Which excitation classes a density-matrix bound needs: singlet o-xylylene (C₈H₈), (8e, 8o)

The model geometry, chosen for the singlet, is planar C2v, with these bond lengths in Å: C1–C2, C7–C8 1.35; C2–C3, C6–C7 1.45; C2–C7 1.47; C3–C4, C5–C6 1.34; C4–C5 1.43; C1–H1, C8–H7 1.08; C1–H2, C8–H8 1.07; C3–H3, C6–H6 1.08; C4–H4, C5–H5 1.08. Angles: C3–C2–C1 119°, C7–C2–C1 124°, H1–C1–C2 121°, H2–C1–C2 123°, H3–C3–C2 117°, H4–C4–C3 121°. Dihedral: C3–C2–C1–H1 0°. H is the Coulomb Hamiltonian of 8 electrons in the 8 natural orbitals of a ¹A₁ CASSCF/6-31G solution, with 24 inner orbitals (13 a₁, 11 b₂) kept full. This finite model is defined by its integrals in double precision, and its lower bounds say nothing about the continuum.

Orbitals (C2v labels; main atomic weights):
1 (b₁): π(C–C); C2/C7 2p 35%, C3/C6 2p 28%, C4/C5 2p 26%
2 (b₁): π(C–C); C4/C5 2p 41%, C2/C7 2p 28%, C1/C8 2p 23%
3 (a₂): π(C–C); C3/C6 2p 47%, C2/C7 2p 22%, C1/C8 2p 16%
4 (a₂): mixed π; C1/C8 2p 51%, C3/C6 2p 18%
5 (b₁): mixed π; C1/C8 2p 51%, C3/C6 2p 19%, C4/C5 2p 17%
6 (b₁): π*(C–C); C3/C6 2p 46%, C1/C4/C5/C8 2p 31%
7 (a₂): π*(C–C); C4/C5 2p 42%, C2/C7 2p 27%, C1/C8 2p 22%
8 (a₂): π*(C–C); C2/C7 2p 38%, C3/C6 2p 27%, C4/C5 2p 25%

The determinant Φ with occupations |22220000⟩ lies at −307.4244 hartree. E is H's lowest singlet eigenvalue, in millihartree (mEh) from there, and −E will be called the correlation energy. If operators are sorted by whether each index is filled or empty in Φ, which classes tighten the lower bound?

Energy bounds are rounded outwards (lower ones down, upper ones up). The gaps and percentages that follow come from the printed numbers.

⟨H⟩ is linear in the one- and two-electron density matrices (the moments), so its minimum under conditions that every state obeys is a lower bound, here certified in interval arithmetic. The minimizing moments are called the optimum. With annihilators a, occupations n = a†a and their total N, ⟨B†B⟩ ≥ 0 for any linear combination B of monomials aa (D), a†a† (Q) or a†a (G). For aaa (T1) or a†aa (T2), the three-electron terms cancel in ⟨B†B + BB†⟩ ≥ 0. The moments are spin-invariant, and obey the sum rules ⟨X(N − 8)⟩ = ⟨XS_z⟩ = 0 for X = 1 or a†a.

Full CI (900 ¹A₁ functions) gives a state Ψ with the leading weights |22220000⟩ 0.792, |22202000⟩ 0.047, |21211010⟩ 0.030, |22111100⟩ 0.025, |12211001⟩ 0.0095, |21120110⟩ 0.0091 and occupations 1.948, 1.909, 1.908, 1.793, 0.214, 0.092, 0.090, 0.047. Ψ proves E ≤ −123.565 and is numerically exact, so a lower bound's gap to that is its own slack. DQG gives E ≥ −139.12 in 0.2 s, a gap of 15.555 mEh, or 13% of the correlation energy.

Write o for an annihilator on the filled orbitals 1, 2, 3 and 4, and v for one on the empty 5, 6, 7 and 8. The column Φ has ⟨B†B⟩, or ⟨B†B + BB†⟩, in Φ for a monomial B on distinct spin orbitals. Moments are uncertified. Barring one class of monomials from the B of DQG gives:
class | monomials | Φ | E ≥ without it | factor on the gap
oo (D) | C(8,2) = 28 | 1 | −141.99 | ×1.18
ov (D) | 8×8 = 64 | 0 | −141.93 | ×1.18
vv (D) | C(8,2) = 28 | 0 | −142.20 | ×1.20
o†o† (Q) | C(8,2) = 28 | 0 | −141.16 | ×1.13
o†v† (Q) | 8×8 = 64 | 0 | −141.05 | ×1.12
v†v† (Q) | C(8,2) = 28 | 1 | −140.95 | ×1.12
o†o (G) | 8×8 = 64 | 0 | −409 | ×18.4
o†v (G) | 8×8 = 64 | 0 | −281.3 | ×10.1
v†o (G) | 8×8 = 64 | 1 | −252.6 | ×8.30
v†v (G) | 8×8 = 64 | 0 | −436 | ×20.1

Without vv, the optimum violates D, for example on orbitals 4, 5 [mixed π] and 8 [π*(C–C)]. Take B₁ = a₄↓a₄↑, B₂ = a₅↓a₅↑ and B₃ = a₈↓a₈↑.
rounded mean of | Ψ | optimum
B₁†B₁ = n₄↑n₄↓ | 0.853 | 0.833
B₂†B₂ = n₅↑n₅↓ | 0.063 | 0.096
B₃†B₃ = n₈↑n₈↓ | 0.004 | 0.009
B₁†B₂ = a†₄↑a†₄↓a₅↓a₅↑ | −0.208 | −0.261
B₁†B₃ = a†₄↑a†₄↓a₈↓a₈↑ | −0.022 | −0.042
B₂†B₃ = a†₅↑a†₅↓a₈↓a₈↑ | 0.009 | −0.003
For B = B₁ + 3B₂ + 4B₃, the last column gives ⟨B†B⟩ = 0.833 + 9×0.096 + 16×0.009 − 6×0.261 − 8×0.042 − 24×0.003 = −0.133, against 0.276 in Ψ.

Without o†o†, the optimum violates Q, for example on orbitals 1 [π(C–C)] and 4, 5 [mixed π]. Take B₁ = a†₅↑a†₅↓, B₂ = a†₄↑a†₄↓ and B₃ = a†₁↑a†₁↓.
rounded mean of | Ψ | optimum
B₁†B₁ = (1−n₅↑)(1−n₅↓) = 1 − n₅↑ − n₅↓ + n₅↑n₅↓ | 0.8488 | 0.8204
B₂†B₂ = (1−n₄↑)(1−n₄↓) = 1 − n₄↑ − n₄↓ + n₄↑n₄↓ | 0.0608 | 0.0962
B₃†B₃ = (1−n₁↑)(1−n₁↓) = 1 − n₁↑ − n₁↓ + n₁↑n₁↓ | 0.0053 | 0.0159
B₁†B₂ = a₅↓a₅↑a†₄↑a†₄↓ = a†₄↑a†₄↓a₅↓a₅↑ | −0.2078 | −0.2605
B₁†B₃ = a₅↓a₅↑a†₁↑a†₁↓ = a†₁↑a†₁↓a₅↓a₅↑ | −0.0283 | −0.0441
B₂†B₃ = a₄↓a₄↑a†₁↑a†₁↓ = a†₁↑a†₁↓a₄↓a₄↑ | 0.0105 | −0.0013
For B = B₁ + 3B₂ + 3B₃, the last column gives ⟨B†B⟩ = 0.8204 + 9×0.0962 + 9×0.0159 − 6×0.2605 − 6×0.0441 − 18×0.0013 = −0.0217, against 0.2161 in Ψ.

Without v†v, the optimum violates G, for example on orbitals 3 [π(C–C)], 5 [mixed π] and 6, 7, 8 [π*(C–C)]. Take B₁ = a†₃↑a₆↑, B₂ = a†₅↑a₇↑ and B₃ = a†₆↓a₈↓.
rounded mean of | Ψ | optimum
B₁†B₁ = (1−n₃↑)n₆↑ = n₆↑ − n₃↑n₆↑ | 0.018 | 0.329
B₂†B₂ = (1−n₅↑)n₇↑ = n₇↑ − n₅↑n₇↑ | 0.040 | 0.137
B₃†B₃ = (1−n₆↓)n₈↓ = n₈↓ − n₆↓n₈↓ | 0.022 | 0.104
B₁†B₂ = a†₆↑a₃↑a†₅↑a₇↑ = −a†₅↑a†₆↑a₇↑a₃↑ | −0.001 | 0.160
B₁†B₃ = a†₆↑a₃↑a†₆↓a₈↓ = a†₆↑a†₆↓a₈↓a₃↑ | 0.000 | −0.208
B₂†B₃ = a†₇↑a₅↑a†₆↓a₈↓ = −a†₆↓a†₇↑a₈↓a₅↑ | −0.007 | 0.154
For B = B₁ − B₂ + B₃, the last column gives ⟨B†B⟩ = 0.329 + 0.137 + 0.104 − 2×0.160 − 2×0.208 − 2×0.154 = −0.474, against 0.096 in Ψ.

Now add one three-index class to DQG. An eigenvalue is the least value of a condition's mean square over B with coefficients of norm 1, here at the DQG optimum (– if above −10⁻⁵).
class | monomials | Φ | eigenvalue | E ≥ | gap closed
ooo (T1) | C(8,3) = 56 | 1 | – | −139.12 | 0%
oov (T1) | C(8,2)×8 = 224 | 0 | −0.012 | −136.12 | 19%
ovv (T1) | 8×C(8,2) = 224 | 0 | −0.012 | −136.21 | 19%
vvv (T1) | C(8,3) = 56 | 1 | – | −139.12 | 0%
o†oo (T2) | 8×C(8,2) = 224 | 0 | −0.011 | −138.71 | 2.6%
o†ov (T2) | 8×8×8 = 512 | 0 | −0.015 | −136.38 | 18%
o†vv (T2) | 8×C(8,2) = 224 | 1 | – | −139.12 | 0%
v†oo (T2) | 8×C(8,2) = 224 | 1 | – | −139.12 | 0%
v†ov (T2) | 8×8×8 = 512 | 0 | −0.016 | −136.28 | 18%
v†vv (T2) | 8×C(8,2) = 224 | 0 | −0.012 | −138.69 | 2.8%

Within oov, the DQG optimum violates T1, for example on orbitals 2, 3 [π(C–C)], 4 [mixed π] and 6, 7 [π*(C–C)]. Take B₁ = a₆↑a₄↑a₃↑ and B₂ = a₇↑a₄↑a₂↑ (braces are anticommutators).
rounded mean of | Ψ | DQG
{B₁†, B₁} = n₃↑n₄↑n₆↑ + (1−n₃↑)(1−n₄↑)(1−n₆↑) = 1 − n₃↑ − n₄↑ − n₆↑ + n₃↑n₄↑ + n₃↑n₆↑ + n₄↑n₆↑ | 0.014 | 0.007
{B₂†, B₂} = n₂↑n₄↑n₇↑ + (1−n₂↑)(1−n₄↑)(1−n₇↑) | 0.014 | 0.003
{B₁†, B₂} = [n₄↑ + (1−n₄↑)]a†₃↑a†₆↑a₇↑a₂↑ = a†₃↑a†₆↑a₇↑a₂↑ | −0.007 | −0.011
In the last column the cross term's size exceeds the Cauchy–Schwarz limit √(0.007×0.003) = 0.005. For B = B₁ + B₂, ⟨B†B + BB†⟩ = 0.007 + 0.003 − 2×0.011 = −0.012, against 0.014 in Ψ. Alone, this 2×2 block gives E ≥ −139.01, closing 0.7% of the gap.

Two classes in the same B also bring their cross terms. The best six of the 21 pairs within T1 or T2:
pair | their separate shares | E ≥ | gap closed
oov with ovv | 19% and 19% | −132.32 | 44%
o†ov with v†ov | 18% and 18% | −132.43 | 43%
o†ov with v†vv | 18% and 2.8% | −133.74 | 35%
o†oo with v†ov | 2.6% and 18% | −133.92 | 33%
ooo with ovv | 0% and 19% | −134.45 | 30%
oov with vvv | 19% and 0% | −134.45 | 30%

Across oov and ovv, the DQG optimum violates T1, for example on orbitals 1, 2, 3 [π(C–C)], 4, 5 [mixed π] and 6 [π*(C–C)]. Take B₁ = a₆↑a₄↓a₂↑, B₂ = a₆↑a₃↓a₁↑ and B₃ = a₆↑a₅↑a₃↓.
rounded mean of | Ψ | DQG
{B₁†, B₁} = n₂↑n₄↓n₆↑ + (1−n₂↑)(1−n₄↓)(1−n₆↑) = 1 − n₂↑ − n₄↓ − n₆↑ + n₂↑n₄↓ + n₂↑n₆↑ + n₄↓n₆↑ | 0.0399 | 0.0264
{B₂†, B₂} = n₁↑n₃↓n₆↑ + (1−n₁↑)(1−n₃↓)(1−n₆↑) | 0.0228 | 0.0115
{B₃†, B₃} = n₃↓n₅↑n₆↑ + (1−n₃↓)(1−n₅↑)(1−n₆↑) | 0.0112 | 0.0011
{B₁†, B₂} = [n₆↑ + (1−n₆↑)]a†₂↑a†₄↓a₃↓a₁↑ = a†₂↑a†₄↓a₃↓a₁↑ | 0.0085 | 0.0074
{B₁†, B₃} = [n₆↑ + (1−n₆↑)]a†₂↑a†₄↓a₅↑a₃↓ = a†₂↑a†₄↓a₅↑a₃↓ | −0.0014 | −0.0046
{B₂†, B₃} = −[n₃↓n₆↑ − (1−n₃↓)(1−n₆↑)]a†₁↑a₅↑ = (1 − n₃↓ − n₆↑)a†₁↑a₅↑ | −0.0005 | 0.0035
For B = B₁ − B₂ + 3B₃, the last column gives ⟨B†B + BB†⟩ = 0.0264 + 0.0115 + 9×0.0011 − 2×0.0074 − 6×0.0046 − 6×0.0035 = −0.0156, against 0.1411 in Ψ. Alone, this 3×3 block gains next to nothing.

Across o†ov and v†ov, the DQG optimum violates T2, for example on orbitals 2, 3 [π(C–C)], 4 [mixed π] and 6, 7 [π*(C–C)]. Take B₁ = a†₆↑a₇↑a₃↑, B₂ = a†₂↑a₇↑a₃↑, B₃ = a†₄↓a₆↓a₃↑ and B₄ = a†₇↓a₆↓a₃↑.
rounded mean of | Ψ | DQG
{B₁†, B₁} = n₃↑(1−n₆↑)n₇↑ + (1−n₃↑)n₆↑(1−n₇↑) = n₆↑ − n₃↑n₆↑ + n₃↑n₇↑ − n₆↑n₇↑ | 0.04945 | 0.02844
{B₂†, B₂} = (1−n₂↑)n₃↑n₇↑ + n₂↑(1−n₃↑)(1−n₇↑) | 0.04795 | 0.02761
{B₃†, B₃} = n₃↑(1−n₄↓)n₆↓ + (1−n₃↑)n₄↓(1−n₆↓) | 0.02096 | 0.01376
{B₄†, B₄} = n₃↑n₆↓(1−n₇↓) + (1−n₃↑)(1−n₆↓)n₇↓ | 0.02595 | 0.00601
{B₁†, B₂} = −[n₃↑n₇↑ − (1−n₃↑)(1−n₇↑)]a†₂↑a₆↑ = (1 − n₃↑ − n₇↑)a†₂↑a₆↑ | 0.00034 | −0.00097
{B₁†, B₃} = −[n₃↑ + (1−n₃↑)]a†₄↓a†₇↑a₆↓a₆↑ = −a†₄↓a†₇↑a₆↓a₆↑ | −0.00032 | 0.00168
{B₁†, B₄} = [n₃↑ + (1−n₃↑)]a†₇↑a†₇↓a₆↓a₆↑ = a†₇↑a†₇↓a₆↓a₆↑ | 0.00918 | 0.01278
{B₂†, B₃} = −[n₃↑ + (1−n₃↑)]a†₄↓a†₇↑a₆↓a₂↑ = −a†₄↓a†₇↑a₆↓a₂↑ | −0.00207 | −0.00604
{B₂†, B₄} = [n₃↑ + (1−n₃↑)]a†₇↑a†₇↓a₆↓a₂↑ = a†₇↑a†₇↓a₆↓a₂↑ | 0.00003 | −0.00274
{B₃†, B₄} = −[n₃↑n₆↓ − (1−n₃↑)(1−n₆↓)]a†₇↓a₄↓ = (1 − n₃↑ − n₆↓)a†₇↓a₄↓ | −0.00063 | −0.00166
For B = 2B₁ − B₂ − B₃ − 5B₄, the last column gives ⟨B†B + BB†⟩ = 4×0.02844 + 0.02761 + 0.01376 + 25×0.00601 + 4×0.00097 − 4×0.00168 − 20×0.01278 − 2×0.00604 − 10×0.00274 − 10×0.00166 = −0.00914, against 0.72164 in Ψ. Alone, this 4×4 block gains next to nothing.

From the best pair, classes are added according to the eigenvalue that they expose at the last optimum.
added | eigenvalue | spin-adapted operators | E ≥ | gap over −E | DQG gap closed | seconds
oov, ovv | −0.017 | 176 | −132.32 | 7.1% | 44% | 0.3
ooo | −0.0086 | 200 | −129.87 | 5.1% | 59% | 0.4
vvv | −0.0031 | 224 | −128.67 | 4.1% | 67% | 0.4
o†ov | −0.00074 | 416 | −128.61 | 4.1% | 68% | 0.5
v†oo | −0.0012 | 504 | −128.29 | 3.8% | 70% | 0.7
v†vv | −0.0018 | 592 | −127.18 | 2.9% | 77% | 0.9
v†ov | −0.0013 | 784 | −126.06 | 2.0% | 84% | 2.0
o†oo | −0.0012 | 872 | −125.186 | 1.3% | 90% | 2.7
o†vv | −0.00039 | 960 | −124.169 | 0.49% | 96% | 3.4

With 18% of the operators, oov and ovv bring 45% of what all of T1 and T2 bring.